Bosons with three-body repulsion on the plane of coupled ladders at filling 1

Each site of the infinite plane of coupled ladders (a square lattice whose horizontal bonds are, column by column, rungs and links) holds any number of bosons, n = b†b. A site has 2 leg bonds, 1 rung bond and 1 link bond.
H = −Σ_leg K_ij − 2 Σ_rung K_ij − ¼ Σ_link K_ij + Σ u_i, with K_ij = b_i†b_j + h.c. and u = (3/2)n(n − 1) + (10/3)n(n − 1)(n − 2).
Bound e, the lowest energy per site at mean density ⟨n⟩ = 1.

Bounds and percentage ranges are rounded outwards (lower ends down, upper ends up). Gaps and other percentages come from the printed numbers.

Anderson's bound writes H as a sum of overlapping cluster Hamiltonians h, each at least its lowest level. Single bonds need no chemical potential here. Each h conserves N = Σ n, so small N can be diagonalized (levels at or near the minimum are rounded down, to certified floors). For the tail of large N, h is bounded by a sum of one-site floors, since ±K_ij ≤ n_i + n_j.
A leg bond has h = −K₁₂ + (4/17)(u₁ + u₂). On |1, 1⟩, |2, 0⟩ (symmetrized) it is [0, −2; −2, 12/17]. For N = 0…4 the lowest levels are 0, −1, −1.678, −1.648, −0.311. For whole n the floor is (40/51)n³ − 2n² + (11/51)n ≥ 5n − 192/17 on each end, so h ≥ 5N − 384/17, which is at least 2.4117 from N = 5 on.
A rung bond has 2 times the h of a leg bond.
A link bond has 1/4 times the h of a leg bond.
So e ≥ −1.678 + 1/2 × (−3.356) + 1/2 × (−0.4195) ≥ −3.566.

Trial states bound e from above. The best Gutzwiller product of one-site states that was found has probabilities P(0), P(1), … ≈ 0.241, 0.526, 0.225, 0.008, <0.001, … with |⟨b⟩| = 0.92. From its unrounded amplitudes, on-site energy 0.9125 and hopping −3.5764 give e ≤ −2.663. Products of clusters of 2 sites, holding all the rung bonds, give −2.748. Those of 4 sites, holding 1/2 of the leg bonds and all the rung bonds, give −2.782.

In the table, a cluster's bonds first have equal weights within a class, each with its share of its ends. Then each u, n and bond gets its own weight. The chemical potential is optimized for every entry. Sectors up to the listed N are certified one by one, on symmetric states, which hold the lowest level by Perron–Frobenius. A star is all the bonds at one site. Gaps from the reweighted bounds to −2.782 are relative to T = 3.64, the size of the hopping energy in the cluster product.
clusters | sites | N ≤ | states in the largest sector | e ≥ (equal) | e ≥ (reweighted) | gap | seconds
bonds | 2, 2, 2 | 24 | 13 | −3.566 | −3.566 | 22% | 0.2
4-rings | 4, 4 | 10 | 76 | −3.145 | −3.105 | 8.9% | 0.1
stars | 5 | 13 | 1344 | −3.029 | −3.022 | 6.6% | 0.8
two 4-rings on one bond | 6, 6, 6 | 15 | 7752 | −3.037 | −2.973 | 5.2% | 4

Once averaged over the lattice's symmetries, a state has the same ⟨n⟩, ⟨u⟩ and ⟨K⟩ throughout each class, and reweighting exploits that. The optimum of the equally weighted two 4-rings on one bond has these uncertified averages (leaving out a cluster whose bonds' best weights are nearly 0, where any missing share lies):
part | averages | its best share of the class's u or K
α: 4 sites of degree 2 | ⟨n⟩ = 1.01, ⟨u⟩ = 0.784 | 0.25
β: 2 sites of degree 3 | ⟨n⟩ = 0.98, ⟨u⟩ = 0.782 | 0.47
4 leg bonds α–β | ⟨K⟩ = 1.68 | 0.80
2 rung bonds α–α | ⟨K⟩ = 1.88 | 0.19
1 rung bond β–β | ⟨K⟩ = 1.80 | 0.54
γ: 2 sites of degree 3 | ⟨n⟩ = 1.00, ⟨u⟩ = 0.782 | 0.17
δ: 2 sites of degree 2 | ⟨n⟩ = 0.99, ⟨u⟩ = 0.697 | 0.02
ε: 2 sites of degree 2 | ⟨n⟩ = 1.01, ⟨u⟩ = 0.788 | 0.08
1 leg bond γ–γ | ⟨K⟩ = 1.71 | 0.14
2 link bonds γ–δ | ⟨K⟩ = 1.41 | 0.98
2 rung bonds γ–ε | ⟨K⟩ = 1.87 | 0.27
1 leg bond δ–δ | ⟨K⟩ = 1.90 | <0.01
1 leg bond ε–ε | ⟨K⟩ = 1.73 | 0.05
After reweighting, ⟨u⟩ = 0.811 on sites, ⟨K⟩ = 1.75 to 1.79 on leg bonds, ⟨K⟩ = 1.81 on rung bonds and ⟨K⟩ = 1.76 on link bonds. Leaving the weights of n, of u or of the bonds unoptimized gives −2.980, −3.017 or −3.035. With all weights free, also making equivalent sites agree on every P(n) up to n = 4 gives −2.972. Thus −2.972 ≤ e ≤ −2.782, and the Gutzwiller bound is too high by 3.2% to 8.5% of T.

With the hopping scaled by s, using reweighted stars:
s | e ≥ | Gutzwiller e ≤ | its largest |⟨b⟩|
1/4 | −0.356 | −0.214 | 0.77
1/2 | −1.171 | −0.951 | 0.87
3/4 | −2.079 | −1.785 | 0.90
5/4 | −3.985 | −3.570 | 0.93
3/2 | −4.964 | −4.499 | 0.94
2 | −6.952 (limited by the tail) | −6.402 | 0.95
As e is concave in s, the true hopping energy at s = 1 is at least (−6.952 + 2.782)/1 = −4.17 and at most (−2.782 + 0.356)/0.75 < −3.234.